Sturmian bounds for LiH₅⁷⁺ as a piece of the body-centred cubic lattice

Nuclei 1–6, of charges 1, 1, 3, 1, 1, 1, are fixed at (0,1,2), (1,0,1), (2,1,0), (3,0,1), (4,1,0) and (5,2,1), in units of 1/√3. An electron in ℝ³, at distances r₁, …, r₆ from them, has H = −½Δ − 1/r₁ − 1/r₂ − 3/r₃ − 1/r₄ − 1/r₅ − 1/r₆ in atomic units. We enclose its ground energy E.

Bounds are rounded outwards (lower ones down, upper ones up), and the ratios Mv/v up for E's lower bound and down for its upper one. Gaps and percentages of −E come from the printed bounds.

The point group is C₁, and no two sites are equivalent. The table gives the distances Rᵢⱼ, the potential of the other charges Zⱼ, and ⟨H⟩ (rounded up) in each nucleus's own 1s orbital. Distances, overlaps and matrices are shown rounded, but used unrounded.
site | to 1 | to 2 | to 3 | to 4 | to 5 | to 6 | Σ Zⱼ/Rᵢⱼ | 1s energy
1 | 0 | 1 | 1.63 | 1.91 | 2.58 | 3 | 4.08 | −4.08
2 | 1 | 0 | 1 | 1.15 | 1.91 | 2.58 | 5.78 | −4.96
3 | 1.63 | 1 | 0 | 1 | 1.15 | 1.91 | 4.00 | −8.47
4 | 1.91 | 1.15 | 1 | 0 | 1 | 1.63 | 6.00 | −5.13
5 | 2.58 | 1.91 | 1.15 | 1 | 0 | 1 | 5.51 | −4.86
6 | 3 | 2.58 | 1.91 | 1.63 | 1 | 0 | 3.90 | −3.95
Site 3 gives E ≤ −8.47, and merging all 8 units of charge gives E ≥ −32.

In the inner product of −½Δ + k²/2, k/rᵢ = Σₙ Pᵢₙ/n, where Pᵢₙ projects on the n² Sturmians of shell n about site i (hydrogen orbitals, all with exponent k). So H ≥ −k²/2 exactly when K = Σ ZᵢPᵢₙ/n is at most k (Birman–Schwinger). Past shell N, replacing 1/n by 1/(N+1) raises K and gives a lower bound on E, while replacing it by 0 gives an upper bound. As Σₙ Pᵢₙ = 1, either leaves a finite matrix.

For N = 1, K ≤ 4 + ½Σ ZᵢPᵢ₁, and that sum's nonzero eigenvalues are those of Mᵢⱼ = S(Rᵢⱼ)Zⱼ, with the overlap S(R) = (1+kR)e^(−kR). For a positive v, the top one lies between the least and greatest (Mv)ᵢ/vᵢ (Collatz–Wielandt). At k = 5.6, S(1) = 0.024, S(1.15) = 0.012, S(1.63) = 0.0011 and the rest are under 0.0005. Here are M and a v:
M | 1 | 2 | 3 | 4 | 5 | 6 | v | Mv/v
1 | 1 | 0.024 | 0.003 | <0.001 | <0.001 | <0.001 | 1 | 1.028
2 | 0.024 | 1 | 0.073 | 0.012 | <0.001 | <0.001 | 1 | 1.110
3 | 0.001 | 0.024 | 3 | 0.024 | 0.012 | <0.001 | 1 | 3.062
4 | <0.001 | 0.012 | 0.073 | 1 | 0.024 | 0.001 | 1 | 1.111
5 | <0.001 | <0.001 | 0.035 | 0.024 | 1 | 0.024 | 1 | 1.084
6 | <0.001 | <0.001 | 0.001 | 0.001 | 0.024 | 1 | 1 | 1.027
So K ≤ 4 + 3.062/2 ≤ 5.6, and E ≥ −15.68.
For the upper bound, K ≥ Σ ZᵢPᵢ₁. At k = 3.1, S(1) = 0.185, S(1.15) = 0.128, S(1.63) = 0.038, S(1.91) = 0.018, S(2.58) = 0.0030 and S(3) = 0.00094. Here are M and a v:
M | 1 | 2 | 3 | 4 | 5 | 6 | v | Mv/v
1 | 1 | 0.185 | 0.115 | 0.018 | 0.003 | 0.001 | 0 | –
2 | 0.185 | 1 | 0.554 | 0.128 | 0.018 | 0.003 | 2 | 3.353
3 | 0.038 | 0.185 | 3 | 0.185 | 0.128 | 0.018 | 8 | 3.108
4 | 0.018 | 0.128 | 0.554 | 1 | 0.185 | 0.038 | 2 | 3.436
5 | 0.003 | 0.018 | 0.383 | 0.185 | 1 | 0.185 | 1 | 4.471
6 | 0.001 | 0.003 | 0.055 | 0.038 | 0.185 | 1 | 0 | –
So K reaches 3.108 ≥ 3.1, and E ≤ −4.805.

More shells, with k tuned, give these bounds in interval arithmetic.
N | functions | tail 8/(N+1) | lower | upper | gap/(−E) | time
1 | 6 | 4 | −15.2 | −4.9 | 121% | 40 ms
2 | 30 | 8/3 | −11.1 | −6.0 | 60% | 20 ms
3 | 84 | 2 | −9.59 | −7.10 | 29% | 50 ms
4 | 180 | 8/5 | −9.06 | −7.75 | 15% | 0.1 s
6 | 546 | 8/7 | −8.74 | −8.32 | 4.9% | 0.5 s
8 | 1224 | 8/9 | −8.66 | −8.46 | 2.4% | 2.6 s
9 | 1710 | 4/5 | −8.64 | −8.49 | 1.8% | 6.0 s
From N = 6 to 9 the gap falls like N^−2.5. The upper bound passes site 3's −8.47 by N = 9. An uncertified Ritz calculation in 303 Gaussians gives −8.58.

A cut only misprices the weight beyond it. Here, uncertified, are the N = 9 trial state's weights ⟨Pᵢₙ⟩ in percent, the Gaussians' ⟨1/rᵢ⟩ = −∂E/∂Zᵢ, and the same derivative of the N = 2 lower bound.
site | n=1 | 2 | 3 | 4 | 5 | 6 | 7 | n>7 | ⟨1/rᵢ⟩ | at N=2
1 | 0.1 | 1.7 | 9.5 | 24.6 | 27.5 | 13.0 | 6.6 | 17.0 | 0.622 | 1.51
2 | 4.3 | 20.0 | 36.5 | 21.2 | 6.1 | 3.4 | 2.0 | 6.5 | 1.05 | 1.57
3 | 85.2 | 13.2 | 1.4 | 0.1 | 0.1 | <0.1 | <0.1 | <0.1 | 2.93 | 4.50
4 | 5.5 | 22.9 | 36.4 | 17.7 | 5.6 | 3.4 | 2.1 | 6.4 | 1.09 | 1.57
5 | 2.1 | 12.1 | 30.8 | 28.7 | 10.1 | 5.1 | 2.6 | 8.5 | 0.900 | 1.53
6 | <0.1 | 0.6 | 4.0 | 14.6 | 26.0 | 20.9 | 9.5 | 24.4 | 0.535 | 1.51
So ⟨−½Δ⟩ ≈ −8.581 + 0.622 + 1.05 + 3×2.93 + 1.09 + 0.900 + 0.535 ≈ 4.4. Cutting only some sites from 6 shells to 2 drops the lower bound from −8.740 to −9.273 for {6} (6.3% of −E), −9.207 for {1} (5.5%), −9.029 for {5} (3.4%), −8.960 for {2} (2.6%), −8.951 for {4} (2.5%) and −8.743 for {3} (0.035%).

Taking one nucleus away, with the others fixed, releases its repulsion less the rise in E:
removed | N | new E | repulsion lost | net energy released
1 | 8 | [−8.03, −7.87] | [4.07, 4.08] | [3.30, 3.62]
2 | 8 | [−7.65, −7.45] | [5.77, 5.78] | [4.58, 4.94]
3 | 8 | [−3.464, −3.451] | [12.00, 12.01] | [6.81, 6.99]
4 | 8 | [−7.61, −7.41] | [6.00, 6.01] | [4.77, 5.13]
5 | 8 | [−7.78, −7.59] | [5.50, 5.51] | [4.45, 4.80]
6 | 8 | [−8.10, −7.96] | [3.89, 3.90] | [3.21, 3.51]
Losing nucleus 3 provably releases most among these.